From DQ towards DQG, one inequality at a time: H₂GeF with Ge–F at 3 Å, (5e, 4o)

The model geometry is Cs, with these bond lengths in Å: Ge–F 1.75; each Ge–H 1.55. Angles: H1–Ge–H2 113°, H1–Ge–F 106°. From there Ge–F is set to 3 Å, the pieces moving rigidly. H is the Coulomb Hamiltonian of 5 electrons in the 4 natural orbitals of a ²A′ CASSCF/cc-pVDZ solution, with 19 inner orbitals (13 a′, 6 a″) kept full. This finite model is defined by its integrals in double precision, and its lower bounds say nothing about the continuum.

Orbitals (Cs labels; main atomic weights):
1 (a′): F 2p
2 (a′): on Ge; Ge 4s 50%, Ge 4p 44%
3 (a′): F 2p
4 (a′): Ge 4p

The determinant Φ with occupations |2210⟩ and unpaired spins up lies at −2175.8031 hartree. E is H's lowest doublet eigenvalue, in millihartree (mEh) from there, and −E will be called the correlation energy. Starting from the DQ lower bound, how much does each short violated inequality of type G buy?

Energy bounds are rounded outwards (lower ones down, upper ones up). The gaps and percentages that follow come from the printed numbers.

⟨H⟩ is linear in the one- and two-electron density matrices (the moments), so its minimum under conditions that every state obeys is a lower bound, here certified in interval arithmetic. The minimizing moments are called the optimum. With annihilators a, occupations n = a†a and their total N, ⟨B†B⟩ ≥ 0 for any linear combination B of monomials aa (D), a†a† (Q) or a†a (G). With S_z = S = 1/2, the sum rules are ⟨X(N↑ − 3)⟩ = ⟨X(N↓ − 2)⟩ = ⟨XS₊⟩ = 0 for X = 1 or a†a.

Full CI (20 ²A′ functions) gives a state Ψ with the leading weights |2210⟩ 0.948, |2012⟩ 0.037, |2111⟩ 0.0099, |1121⟩ 0.0022, |2021⟩ 0.0014, |2102⟩ 0.0012 and occupations 1.998, 1.910, 1.002, 0.090. Ψ proves E ≤ −20.5942 and is numerically exact, so a lower bound's gap to that is its own slack. DQ gives E ≥ −33.95, a gap of 65% of the correlation energy, and DQG gives E ≥ −20.6048 (0.051%, in 0.09 s). Each step below finds a few monomials that expose a violation in the last optimum, imposes the condition on all their combinations (a small block of its matrix), and minimizes again. Progress is given as a share of the way from DQ to DQG. Moments are uncertified, and those of the DQ optimum include the occupations 1.599, 1.560, 1.140, 0.701.

Step 1. The optimum violates G on orbitals 3 [F 2p] and 4 [Ge 4p]. Take B₁ = a†₄↑a₄↓ and B₂ = a†₄↑a₃↓.
rounded mean of | Ψ | DQ
B₁†B₁ = (1−n₄↑)n₄↓ = n₄↓ − n₄↑n₄↓ | 0.003 | 0.249
B₂†B₂ = n₃↓(1−n₄↑) = n₃↓ − n₃↓n₄↑ | 0.001 | 0.041
B₁†B₂ = (1 − n₄↑)a†₄↓a₃↓ | 0.000 | −0.181
In the last column the cross term's size exceeds the Cauchy–Schwarz limit √(0.249×0.041) = 0.101. For B = B₁ + 2B₂, ⟨B†B⟩ = 0.249 + 4×0.041 − 4×0.181 = −0.311, against 0.007 in Ψ. Then E ≥ −33.38, up by 0.57, and 4.3% of the way.

Step 2. The optimum violates G on orbitals 3 [F 2p] and 4 [Ge 4p]. For B = a†₃↑a₄↓, B†B = (1−n₃↑)n₄↓ = n₄↓ − n₃↑n₄↓ has the mean 0.001 in Ψ, but −0.022 in that optimum. Then E ≥ −33.25, up by 0.13, and 5.2% of the way.

Step 3. The optimum violates G on orbitals 1 [F 2p], 2 [on Ge], 3 [F 2p] and 4 [Ge 4p]. Take B₁ = a†₄↑a₄↓, B₂ = a†₄↑a₃↓ and B₃ = a†₂↑a₁↓.
rounded mean of | Ψ | after step 2
B₁†B₁ = (1−n₄↑)n₄↓ = n₄↓ − n₄↑n₄↓ | 0.003 | 0.246
B₂†B₂ = n₃↓(1−n₄↑) = n₃↓ − n₃↓n₄↑ | 0.001 | 0.129
B₃†B₃ = n₁↓(1−n₂↑) = n₁↓ − n₁↓n₂↑ | 0.040 | 0.043
B₁†B₂ = (1 − n₄↑)a†₄↓a₃↓ | 0.000 | −0.178
B₁†B₃ = a†₄↓a₄↑a†₂↑a₁↓ = a†₂↑a†₄↓a₄↑a₁↓ | 0.001 | −0.012
B₂†B₃ = a†₃↓a₄↑a†₂↑a₁↓ = a†₂↑a†₃↓a₄↑a₁↓ | 0.006 | −0.082
For B = B₁ + B₂ + B₃, the last column gives ⟨B†B⟩ = 0.246 + 0.129 + 0.043 − 2×0.178 − 2×0.012 − 2×0.082 = −0.126, against 0.058 in Ψ. Then E ≥ −32.88, up by 0.37, and 8.0% of the way.

Step 4. The optimum violates G on orbitals 3 [F 2p] and 4 [Ge 4p]. Take B₁ = a†₄↑a₄↓ and B₂ = a†₃↑a₄↓.
rounded mean of | Ψ | after step 3
B₁†B₁ = (1−n₄↑)n₄↓ = n₄↓ − n₄↑n₄↓ | 0.003 | 0.253
B₂†B₂ = (1−n₃↑)n₄↓ = n₄↓ − n₃↑n₄↓ | 0.001 | 0.000
B₁†B₂ = −n₄↓a†₃↑a₄↑ | 0.001 | −0.096
In the last column B₂ has a mean square of about zero, which by Cauchy–Schwarz leaves no room for such a cross term. For B = B₁ + 2B₂, ⟨B†B⟩ = 0.253 + 4×0.000 − 4×0.096 = −0.131, against 0.011 in Ψ. Then E ≥ −32.39, up by 0.49, and 12% of the way.

Step 5. The optimum violates G on orbitals 2 [on Ge], 3 [F 2p] and 4 [Ge 4p]. Take B₁ = a†₂↑a₄↓ and B₂ = a†₃↑a₂↓.
rounded mean of | Ψ | after step 4
B₁†B₁ = (1−n₂↑)n₄↓ = n₄↓ − n₂↑n₄↓ | 0.037 | 0.043
B₂†B₂ = n₂↓(1−n₃↑) = n₂↓ − n₂↓n₃↑ | 0.000 | 0.000
B₁†B₂ = a†₄↓a₂↑a†₃↑a₂↓ = −a†₃↑a†₄↓a₂↓a₂↑ | −0.002 | 0.052
For B = B₁ − B₂, the last column gives ⟨B†B⟩ = 0.043 + 0.000 − 2×0.052 = −0.061, against 0.041 in Ψ. Then E ≥ −31.72, up by 0.67, and 17% of the way.

Step 6. The optimum violates G on orbitals 2 [on Ge] and 3 [F 2p]. For B = a†₂↑a₃↓, B†B = (1−n₂↑)n₃↓ = n₃↓ − n₂↑n₃↓ has the mean 0.001 in Ψ, but −0.037 in that optimum. Then E ≥ −31.24, up by 0.48, and 20% of the way.

Step 7. The optimum violates G on orbitals 1 [F 2p], 2 [on Ge], 3 [F 2p] and 4 [Ge 4p]. Take B₁ = a†₄↑a₁↓ and B₂ = a†₂↑a₃↓.
rounded mean of | Ψ | after step 6
B₁†B₁ = n₁↓(1−n₄↑) = n₁↓ − n₁↓n₄↑ | 0.950 | 0.294
B₂†B₂ = (1−n₂↑)n₃↓ = n₃↓ − n₂↑n₃↓ | 0.001 | 0.000
B₁†B₂ = a†₁↓a₄↑a†₂↑a₃↓ = −a†₁↓a†₂↑a₄↑a₃↓ | 0.005 | −0.133
In the last column B₂ has a mean square of about zero, which by Cauchy–Schwarz leaves no room for such a cross term. For B = B₁ + 2B₂, ⟨B†B⟩ = 0.294 + 4×0.000 − 4×0.133 = −0.238, against 0.974 in Ψ. Then E ≥ −30.57, up by 0.67, and 25% of the way.

Step 8. The optimum violates G on orbitals 2 [on Ge], 3 [F 2p] and 4 [Ge 4p]. Take B₁ = n₃↑, B₂ = n₂↓ and B₃ = n₄↓.
rounded mean of | Ψ | after step 7
B₁†B₁ = n₃↑ | 0.992 | 0.746
B₂†B₂ = n₂↓ | 0.950 | 0.615
B₃†B₃ = n₄↓ | 0.041 | 0.298
B₁†B₂ = n₂↓n₃↑ | 0.950 | 0.606
B₁†B₃ = n₃↑n₄↓ | 0.040 | 0.277
B₂†B₃ = n₂↓n₄↓ | 0.000 | 0.004
For B = B₁ − B₂ − B₃, the last column gives ⟨B†B⟩ = 0.746 + 0.615 + 0.298 − 2×0.606 − 2×0.277 + 2×0.004 = −0.099, against 0.003 in Ψ. Then E ≥ −29.34, up by 1.23, and 35% of the way.

Step 9. The optimum violates G on orbitals 1, 3 [F 2p] and 4 [Ge 4p]. Take B₁ = a†₃↑a₄↓ and B₂ = a†₁↑a₄↓.
rounded mean of | Ψ | after step 8
B₁†B₁ = (1−n₃↑)n₄↓ = n₄↓ − n₃↑n₄↓ | 0.001 | 0.016
B₂†B₂ = (1−n₁↑)n₄↓ = n₄↓ − n₁↑n₄↓ | 0.000 | −0.013
B₁†B₂ = −n₄↓a†₁↑a₃↑ | 0.000 | 0.054
The last column's −0.013 for B₂ is already impossible, and the cross term makes it worse. For B = B₁ − B₂, ⟨B†B⟩ = 0.016 − 0.013 − 2×0.054 = −0.105, against 0.001 in Ψ. Then E ≥ −28.71, up by 0.63, and 39% of the way.

Step 10. The optimum violates G on orbitals 3 [F 2p] and 4 [Ge 4p]. Take B₁ = a†₃↑a₃↓ and B₂ = a†₄↑a₃↓.
rounded mean of | Ψ | after step 9
B₁†B₁ = (1−n₃↑)n₃↓ = n₃↓ − n₃↑n₃↓ | 0.007 | 0.120
B₂†B₂ = n₃↓(1−n₄↑) = n₃↓ − n₃↓n₄↑ | 0.001 | 0.088
B₁†B₂ = −n₃↓a†₄↑a₃↑ | −0.001 | 0.125
In the last column the cross term's size exceeds the Cauchy–Schwarz limit √(0.120×0.088) = 0.103. For B = B₁ − B₂, ⟨B†B⟩ = 0.120 + 0.088 − 2×0.125 = −0.042, against 0.010 in Ψ. Then E ≥ −28.44, up by 0.27, and 41% of the way.

Some later steps, taken in the same way:
step | type | the block's lowest eigenvalue | E ≥ | of the way | gap over −E
15 | G | −0.011 | −27.51 | 48% | 34%
20 | G | −0.0087 | −26.61 | 55% | 29%
30 | G | −0.0022 | −25.76 | 61% | 25%
40 | G | −0.00054 | −25.51 | 63% | 24%

At step 10, withdrawing the block of step 1, 2, 3, 4, 5, 6, 7, 8, 9 or 10 would cost under 0.01, under 0.01, 0.34, 1.47, 1.64, under 0.01, 0.07, 1.70, 0.44 or 0.27 mEh. After step 40, the whole matrix still has an eigenvalue of −0.10 in G.